A strict-correlation bound on the ground state of three electrons hopping on 9 sites of a square lattice

A finite lattice model has three spin-polarized electrons, at most one per site. The sites are A (0,0), B (1,0), C (2,0), D (3,0), E (0,1), F (1,1), G (2,1), H (3,1), J (3,2):

  A B C D
  E F G H
        J

The gate-screened pair energy 100(1/r − 1/√(r² + 9)) is rounded to w = 68, 41, 22, 18, 11, 10, 9, 6 at squared distances r² = 1, 2, 4, 5, 8, 9, 10, 13. With n_i counting the particles on site i, the Hamiltonian is Ĥ = T + W, where W is the total repulsion and T hops with amplitude −t = −15 along the bonds AB, AE, BC, BF, CD, CG, DH, EF, FG, GH, HJ. E₀ is its lowest eigenvalue.

Bounds are rounded outwards (lower ones down, upper ones up). Gaps come from the printed numbers.

The pair energies are
   B  C  D  E  F  G  H  J
A 68 22 10 68 41 18  9  6
B    68 22 41 68 41 18 11
C       68 18 41 68 41 18
D           9 18 41 68 22
E             68 22 10  9
F                68 22 18
G                   68 41
H                      68

Upper bounds. Without hopping, the best configuration (list of occupied sites) is ADJ, with repulsion 10 + 6 + 22 = 38, so E₀ ≤ 38. A trial vector from diagonalizing 84 states gives E₀ ≤ −8.41, with ⟨n⟩ = A 0.41, B 0.13, C 0.42, D 0.41, E 0.44, F 0.09, G 0.08, H 0.18, J 0.85 (rounding makes them total 3.01). Gaps are relative to the 46.41 that hopping gains.

Lower bounds. For any potential u, Ĥ = (T + Σ u_i n_i) + (W − Σ u_i n_i). The first part describes free fermions, and is at least the sum of its lowest filled levels, which are rounded down here. The second is classical, and is at least its minimum over the 84 configurations.
1. Take u = 0. The filled levels sum to −39.74 − 26.15 − 12.17 = −78.06. The classical minimum is 38, at ADJ. So E₀ ≥ −40.06 (gap 68%).
2. Take the mean field of the trial occupations, Σ_{j≠i} w_ij ⟨n_j⟩, rounded and shifted: u = (22, 63, 43, 33, 20, 63, 79, 79, 0). The filled levels sum to −3.22 + 0.49 + 16.28 = 13.55. The classical minimum is 108 − 205 = −97, at BFH. So E₀ ≥ −83.45 (gap 162%).
3. Maximize over u, which is Kohn–Sham theory with the strictly correlated functional, and round: u = (1, 18, 18, 10, 0, 20, 37, 30, 6). The filled levels sum to −25.26 − 12.55 − 0.08 = −37.89. The classical minimum is 46 − 25 = 21, at ACJ (tied with ADG, ADJ, AFH, AGJ, BDJ, BEH, CEH and CEJ). So E₀ ≥ −16.89 (gap 18%).

Before u is rounded, mixtures of the free ground states and of the classical minima share one density, A 0.36, B 0.26, C 0.39, D 0.34, E 0.49, F 0.14, G 0.09, H 0.26, J 0.67 (uncertified). The determinant of the filled levels is itself a trial state, with energy at most −1.7. The gap of 8.48 has two sources: the trial vector lies 2.94 above step 3's sum of levels and 5.54 above its classical minimum. Eight of the vector's likeliest configurations are
configuration | repulsion W | Σu | W − Σu above its minimum | probability
CEJ | 18 + 18 + 9 = 45 | 24 | 0 | 0.158
ADJ | 10 + 6 + 22 = 38 | 17 | 0 | 0.148
DEJ | 9 + 22 + 9 = 40 | 16 | 3 | 0.142
ACJ | 22 + 6 + 18 = 46 | 25 | 0 | 0.140
BDJ | 22 + 11 + 22 = 55 | 34 | 0 | 0.041
DFJ | 18 + 22 + 18 = 58 | 36 | 1 | 0.040
CEH | 18 + 41 + 10 = 69 | 48 | 0 | 0.038
ACH | 22 + 9 + 41 = 72 | 49 | 2 | 0.031

Changing the hopping, with u optimized anew and each gap relative to that hopping's gain:
t | E₀ ≥, with u = 0 | E₀ ≥, best u | E₀ ≤ | gap
1 | 32.7 | 37.206 | 37.353 | 23%
5 | 11.9 | 26.31 | 28.65 | 25%
15 | −40.1 | −16.89 | −8.41 | 18%
50 | −222.2 | −192.51 | −177.72 | 6.9%
100 | −482.4 | −450.19 | −433.70 | 3.5%